# A lower bound that keeps the on-site repulsion, by freezing one spin at a time: one C–N π bond and one N–H σ bond of the molecule N=C=C=N

The molecule C₂H₂N₂ (SMILES N=C=C=N, with its heavy atoms numbered from the left). Bond lengths in Å: N1–C2 1.23; N1–H5 1.02. We keep 4 electrons in 4 atom-centred combinations of RHF/6-31G orbitals, and freeze the other 24. They are 1 = sp(N1→H5), 2 = s(H5), 3 = p(N1), 4 = p(C2). Only the Coulomb integrals (pp|qq) and the larger exchange integrals (pq|pq) are kept, and the mean field of the others is included in h.

H = Σ h_pq E_pq + ½ Σ (pq|rs) (E_pq E_rs − δ_qr E_ps), where E_pq = a†_p↑ a_q↑ + a†_p↓ a_q↓. It is defined by these rounded integrals, in millihartree, with h_pq = h_qp and (pq|rs) = (qp|rs) = (rs|pq). Any others are zero.
h11 = −2356, h22 = −1576, h33 = −2022, h44 = −1372, h12 = −427, h34 = −194
(11|11) = 925, (11|22) = 517, (11|33) = 704, (11|44) = 345, (22|22) = 794, (22|33) = 399, (22|44) = 245, (33|33) = 710, (33|44) = 358, (44|44) = 626
(13|13) = 73

Proved bounds are rounded outwards, gaps and percentages come from the printed bounds, and a number after “at most” is rounded up. Means, estimates and other approximate numbers below are rounded one at a time, so a list of them can miss its exact total in the last digit, and one that shows as zero may just be small.

The aim is to bound the lowest energy E of 4 electrons from below, by an argument whose matrices have only one row for each orbital. Write n1 = E_11, T12 = E_12 + E_21 and so on, and |A|² = A†A.

## A trial state

For an upper bound use a Gutzwiller state ψ. Start from the determinant with these molecular orbitals, given as unnormalized combinations of orbitals 1 to 4:
two electrons in each of (4, 3, 0, 0) and (0, 0, 20, 17)
Expand it in occupations of the original orbitals, and multiply each term by g_p for every doubly occupied p, with g = (0.85, 0.85, 0.7, 0.7).
Summing exactly over its 16 determinants gives, for the occupations and the main hops,
⟨n1⟩ ≈ 1.24, ⟨n2⟩ ≈ 0.76, ⟨n3⟩ ≈ 1.11, ⟨n4⟩ ≈ 0.89, ⟨T12⟩ ≈ 1.92, ⟨T13⟩ ≈ 0.00, ⟨T34⟩ ≈ 1.87
The one-electron part of H has the mean −8763.55 and the repulsion 2956.91, both rounded up, so E ≤ −5806.6.

## Dropping the fluctuations

Measure the charges from round values near their means, δn = n − (1.2, 0.8, 1.1, 0.9), and let W = ½ Σ (pp|qq) δn_p δn_q, summed over all p and q. Each exchange integral contributes ½ (pq|pq)(T_pq² − n_p − n_q) to H. Centre its square in the same way, and let
X = 36.5 T13²
Then
H − W − X = −4283.3 − 246.5 n1 − 58 n2 − 146.3 n3 − 117.8 n4 − 427 T12 − 194 T34
Call the matrix of this one-electron operator F. Its eigenvalues, rounded down and checked exactly, are −589.6, −326.6, 62.4 and 285. The Coulomb matrix (pp|qq) is positive definite, so dropping W and X and filling the lowest levels gives Onsager's bound, E ≥ −4283.3 − 2·589.6 − 2·326.6 = −6115.7.

That is about 309.1 below the upper bound, and ⟨W⟩ in ψ accounts for 240.1 of it, because hopping keeps the charges fluctuating:
⟨δn1²⟩ ≈ 0.40, ⟨δn2²⟩ ≈ 0.40, ⟨δn3²⟩ ≈ 0.33, ⟨δn4²⟩ ≈ 0.33

## How much on-site repulsion can be kept

The next argument can handle on-site terms ½ u_p δn_p², so take as much of them out of W as leaves the rest a sum of squares. Then Σ u_p c_p² can't exceed Σ (pp|qq) c_p c_q for any charges c that add up to zero. The tightest limits from moving one charge between two orbitals, along with the tightest for each orbital, are
u1 + u2 ≤ 685, u1 + u3 ≤ 227, u3 + u4 ≤ 620
W is smallest on a pattern of charges near c = (−3, 0, 4, −1), which gives the limit 9 u1 + 16 u3 + u4 ≤ 2621.
Each unit of u_p gains about ½ ⟨δn_p²⟩, and the estimates here use unrounded values. Equal values can go up to about 98, for an estimated gain of 72. By this estimate, it is better to spend where the fluctuation is largest for its coefficient in these limits. Within the limits from every possible c, we maximize a weighted sum of the √(u_p + ū), where ū is the limit for equal values. We try weighting by the fluctuations, and then by how fast each u_p raises the next argument's bound, and keep the u with the higher bound. Tuning numerically gives
u = (80, 416, 44, 336), with an estimated gain of 162.
With these values, the rest of W is smallest on a pattern of charges near c = (1, −1, −1, 1), which gives the limit u1 + u2 + u3 + u4 ≤ 895.
The δn add up to zero, so eliminate δn4 from W′ = W − ½ Σ u_p δn_p² and complete the square in each of the others in turn. The weights are about 223, 36 and 3.2, all positive, so W′ ≥ 0, and dropping it leaves a Hubbard model.

## Freezing one spin at a time

Let z_p = n_p − 1 and s_pσ = 2 a†_pσ a_pσ − 1, which is ±1. Then ½ u_p z_p² = Δ_p (1 + s_p↑ s_p↓), with Δ = u/4. Following Langer and Mattis, give half of this interaction to each spin. The up electrons then move in a potential ±Δ_p that the down electrons set:
K↑ = Σ M_pq (a†_p↑ a_q↑ − ½ δ_pq), with M_pq = f_pq + δ_pq Δ_p s_p↓,
and likewise for K↓. Off the diagonal, f = F. On it, f_pp = F_pp − u_p z̄_p − μ − v_p, where z̄ = z − δn is roughly the mean of z, and μ is a chemical potential, which is tuned, and usually puts zero between the filled and empty eigenvalues of f, or near a half-filled one. The terms v_p z_p are held back to cancel ones that the squares will produce, so v is adjusted to match those, both before and after the squares are rounded. Take
Δ = (20, 104, 11, 84)
z̄ = (0.2, −0.2, 0.1, −0.1)
μ = −144
v = (−5.5, 31.2, −1.7, 11.8)
Then f has the diagonal (−113, 138, −5, 48). The constant gains tr F + Σ Δ + ½ Σ u z̄² + μ Σ z, and becomes −4283.3 − 568.6 + 219 + 11.82 = −4621.08. So
H ≥ K↑ + K↓ − 4621.08 − 5.5 z1 + 31.2 z2 − 1.7 z3 + 11.8 z4

For two vectors χ and φ, let C = Σ χ_p a_p↑ and B = Σ (Mφ)_p a_p↑. The s_p↓ commute with every a_q↑, so B†B + BB† is just |Mφ|², and the terms with six fermion operators cancel between these two squares:
|wC + B|² + |wC† − B†|² = w² |χ|² + |Mφ|² + w ([C†, B] + [B†, C])
If the χ and φ run over dual bases, the commutators add up to 4K↑. Since s² = 1, |Mφ|² = φ·Qφ + 2 Σ Δ_p φ_p (fφ)_p s_p↓, where Q = f² + Δ². So, dividing by 4w and adding the two spins,
K↑ + K↓ ≥ −Σ (w |χ|² + φ·Qφ/w)/2 − Σ r_p z_p, with r_p = Δ_p Σ φ_p (fφ)_p/w,
where the unlabelled sums run over the basis, and each member has its own w > 0. Call the first sum the cost. The lower triangle of Q, rounded, is
1: 195498
2: −10675, 212189
3: 0, 0, 37782
4: 0, 0, −8342, 46996

## Choosing the basis

The simplest choice makes χ = φ each orbital in turn, with w = √Q_pp. The cost is then about 442 + 461 + 194 + 217 = 1314, which would give about −5935 if the terms in z still cancelled. That wastes the off-diagonal part of Q. Replacing the basis vector φ⁽ᵏ⁾ by φ⁽ᵏ⁾ − x φ⁽ʲ⁾, and χ⁽ʲ⁾ by χ⁽ʲ⁾ + x χ⁽ᵏ⁾, keeps the bases dual. To second order it is best at x = Q_jk/(w_j (w_j + w_k)), where it gains Q_jk²/(2 w_j w_k (w_j + w_k)). These are the pairs with a Q_jk that is not rounded to zero, or the twelve largest if there are more, worked out from the unrounded Q.

| j, k | x | estimated gain |
| --- | --- | --- |
| 1, 2 | −0.03 | 0.3 |
| 3, 4 | −0.10 | 2.0 |

No basis can bring the cost below the trace of √Q, which is about 1312. That is reached when Σ w χχᵀ = √Q, so take the χ from completing squares in √Q, which to first order gives the x above. We choose the basis before the last adjustment of v, and so with a Q slightly different from the one shown. The dual vectors φ form a triangular matrix. Round it to one decimal, move entries below its diagonal by 0.1 where that lowers the cost, and drop those that gain almost nothing. The χ are then the exact duals of the φ, and are shown rounded. Each w is near √(φ·Qφ/|χ|²), and each cost (w |χ|² + φ·Qφ/w)/2 is rounded up.

| φ | χ | φ·Qφ | w | cost |
| --- | --- | --- | --- | --- |
| (1, 0, 0, 0) | (1, 0, 0, 0) | 195498 | 442 | 442.2 |
| (0, 1, 0, 0) | (0, 1, 0, 0) | 212189 | 461 | 460.7 |
| (0, 0, 1, 0) | (0, 0, 1, −0.1) | 37782 | 193 | 195.4 |
| (0, 0, 0.1, 1) | (0, 0, 0, 1) | 45705 | 214 | 213.8 |

They give r ≈ (−5.1, 31.1, −1.3, 11.2). Since |z_p| ≤ 1, what is left of Σ (v_p − r_p) z_p is at least −1.5. Hence
E ≥ −4621.08 − 442.2 − 460.7 − 195.4 − 213.8 − 1.5 = −5934.68
which closes 59% of the gap between Onsager's bound and the upper bound.

## Where the slack is

The lower bound is at most 128.1 below the upper bound. Evaluating each nonnegative part in ψ shows where that slack lies.

| part | slack |
| --- | --- |
| W′, the repulsion that was dropped | 77.6 |
| X, the exchange squares | 35.6 |
| the squares of the first row | 2.6 |
| the squares of the second row | 2.0 |
| the squares of the third row | 8.0 |
| the squares of the fourth row | 0.8 |
| rounding, and the leftover terms in z | 1.5 |

## Result

So, rounding outwards, −5934.7 ≤ E ≤ −5806.6 is proved for this Hamiltonian. The window is 128.1 millihartree wide. Diagonalizing in floating point gives E ≈ −5811.0, which isn't part of the proof.

# The same method for the π electrons of the molecule NC1=CB1 with its C3–H7 bond stretched to 2.65 Å

The molecule C₂H₄BN (SMILES NC1=CB1, with its heavy atoms numbered from the left), with its C3–H7 bond stretched from 1.07 to 2.65 Å. Bond lengths in Å: C2–C3 1.37; C3–B 1.47; C2–B 1.49. We keep 4 electrons in 4 atom-centred combinations of RHF/6-31G orbitals, and freeze the other 24. They are 1 = p(N), 2 = p(C2), 3 = px(C3), 4 = px(B). Only the Coulomb integrals (pp|qq) are kept, and the mean field of the others is included in h.

H = Σ h_pq E_pq + ½ Σ (pq|rs) (E_pq E_rs − δ_qr E_ps), where E_pq = a†_p↑ a_q↑ + a†_p↓ a_q↓. It is defined by these rounded integrals, in units of 10 millihartree, with h_pq = h_qp and (pq|rs) = (qp|rs) = (rs|pq). Any others are zero.
h11 = −155, h22 = −137, h33 = −110, h44 = −88, h12 = −14, h13 = 2, h14 = 2, h23 = −13, h24 = −11, h34 = −10
(11|11) = 68, (11|22) = 34, (11|33) = 20, (11|44) = 18, (22|22) = 66, (22|33) = 33, (22|44) = 30, (33|33) = 64, (33|44) = 29, (44|44) = 51

The aim is to bound the lowest energy E of 4 electrons from below, by an argument whose matrices have only one row for each orbital.

## A trial state

For an upper bound use a Gutzwiller state ψ. Start from the determinant with these molecular orbitals, given as unnormalized combinations of orbitals 1 to 4:
two electrons in each of (20, 4, −3, −2) and (0, 16, 20, 13)
Expand it in occupations of the original orbitals, and multiply each term by g_p for every doubly occupied p, with g = (0.7, 0.8, 0.6, 0.7).
Summing exactly over its 36 determinants gives, for the occupations and the main hops,
⟨n1⟩ ≈ 1.80, ⟨n2⟩ ≈ 0.82, ⟨n3⟩ ≈ 0.88, ⟨n4⟩ ≈ 0.50, ⟨T12⟩ ≈ 0.95, ⟨T23⟩ ≈ 1.31, ⟨T24⟩ ≈ 1.01, ⟨T34⟩ ≈ 1.25
The one-electron part of H has the mean −588.04 and the repulsion 200.87, both rounded up, so E ≤ −387.17.

## Dropping the fluctuations

Measure the charges from round values near their means, δn = n − (1.8, 0.8, 0.9, 0.5), and let W = ½ Σ (pp|qq) δn_p δn_q, summed over all p and q. Then
H − W = −309.945 − 12.4 n1 − 11.3 n2 − 7.5 n3 − 5.5 n4 − 14 T12 + 2 T13 + 2 T14 − 13 T23 − 11 T24 − 10 T34
Its eigenvalues, rounded down and checked exactly, are −33.95, −16.77, 3.54 and 10.47. The Coulomb matrix (pp|qq) is positive definite, so dropping W and filling the lowest levels gives Onsager's bound, E ≥ −309.945 − 2·33.95 − 2·16.77 = −411.385.

That is about 24.22 below the upper bound, and ⟨W⟩ in ψ accounts for 19.53 of it, because hopping keeps the charges fluctuating:
⟨δn1²⟩ ≈ 0.17, ⟨δn2²⟩ ≈ 0.40, ⟨δn3²⟩ ≈ 0.35, ⟨δn4²⟩ ≈ 0.31

## How much on-site repulsion can be kept

The next argument can handle on-site terms ½ u_p δn_p², so take as much of them out of W as leaves the rest a sum of squares. Then Σ u_p c_p² can't exceed Σ (pp|qq) c_p c_q for any charges c that add up to zero. The tightest limits from moving one charge between two orbitals, along with the tightest for each orbital, are
u1 + u2 ≤ 66, u2 + u3 ≤ 64, u2 + u4 ≤ 57, u3 + u4 ≤ 57
W is smallest on a pattern of charges near c = (−1, 3, 1, −3), which gives the limit u1 + 9 u2 + u3 + 9 u4 ≤ 533.
Equal values can go up to about 26.6, for an estimated gain of 16.3. Tuning numerically gives
u = (26, 27, 31, 25), with an estimated gain of 16.9.
With these values, the rest of W is smallest on a pattern of charges near c = (−1, 2, −1, 0), which gives the limit u1 + 4 u2 + u3 ≤ 168.
The δn add up to zero, so eliminate δn4 from W′ = W − ½ Σ u_p δn_p² and complete the square in each of the others in turn. The weights are about 16, 0.25 and 0.34, all positive, so W′ ≥ 0, and dropping it leaves a Hubbard model.

## Freezing one spin at a time

Take
Δ = (6.5, 6.75, 7.75, 6.25)
z̄ = (0.8, −0.2, −0.1, −0.5)
μ = −8
v = (−4.9, 0.9, 1, 3.4)
Then f has the diagonal (−20.3, 1.2, 2.6, 11.6). The constant gains tr F + Σ Δ + ½ Σ u z̄² + μ Σ z, and becomes −309.945 − 36.7 + 27.25 + 12.14 = −307.255. So
H ≥ K↑ + K↓ − 307.255 − 4.9 z1 + 0.9 z2 + z3 + 3.4 z4

The lower triangle of Q, rounded, is
1: 658
2: 219, 533
3: 127, 33, 340
4: 117, −39, 5, 399

## Choosing the basis

The simplest choice makes χ = φ each orbital in turn, with w = √Q_pp. The cost is then about 25.7 + 23.1 + 18.4 + 20.0 = 87.2, which would give about −394.5 if the terms in z still cancelled. That wastes the off-diagonal part of Q. These are the pairs with a Q_jk that is not rounded to zero, or the twelve largest if there are more, worked out from the unrounded Q.

| j, k | x | estimated gain |
| --- | --- | --- |
| 1, 2 | 0.18 | 0.83 |
| 1, 3 | 0.11 | 0.38 |
| 1, 4 | 0.10 | 0.29 |
| 2, 3 | 0.03 | 0.03 |
| 2, 4 | −0.04 | 0.04 |
| 3, 4 | 0.01 | 0.00 |

No basis can bring the cost below the trace of √Q, which is about 85.4. That is reached when Σ w χχᵀ = √Q, so take the χ from completing squares in √Q, which to first order gives the x above.

| φ | χ | φ·Qφ | w | cost |
| --- | --- | --- | --- | --- |
| (1, 0, 0, 0) | (1, 0.2, 0.1, 0.08) | 658.3 | 25 | 26.38 |
| (−0.2, 1, 0, 0) | (0, 1, 0, −0.1) | 471.6 | 22 | 21.83 |
| (−0.1, 0, 1, 0) | (0, 0, 1, 0) | 321 | 18 | 17.92 |
| (−0.1, 0.1, 0, 1) | (0, 0, 0, 1) | 375.1 | 19 | 19.38 |

They give r ≈ (−4.926, 0.890, 1.033, 3.388). Since |z_p| ≤ 1, what is left of Σ (v_p − r_p) z_p is at least −0.09. Hence
E ≥ −307.255 − 26.38 − 21.83 − 17.92 − 19.38 − 0.09 = −392.855
which closes 77% of the gap between Onsager's bound and the upper bound.

## Where the slack is

The lower bound is at most 5.69 below the upper bound.

| part | slack |
| --- | --- |
| W′, the repulsion that was dropped | 2.64 |
| the squares of the first row | 1.11 |
| the squares of the second row | 0.62 |
| the squares of the third row | 0.40 |
| the squares of the fourth row | 0.78 |
| rounding, and the leftover terms in z | 0.13 |
| rounding of the total and of the rows above | 0.01 |

## Result

So, rounding outwards, −392.86 ≤ E ≤ −387.17 is proved for this Hamiltonian. The window is 5.69 wide (about 57 millihartree). Diagonalizing in floating point gives E ≈ −387.26, which isn't part of the proof.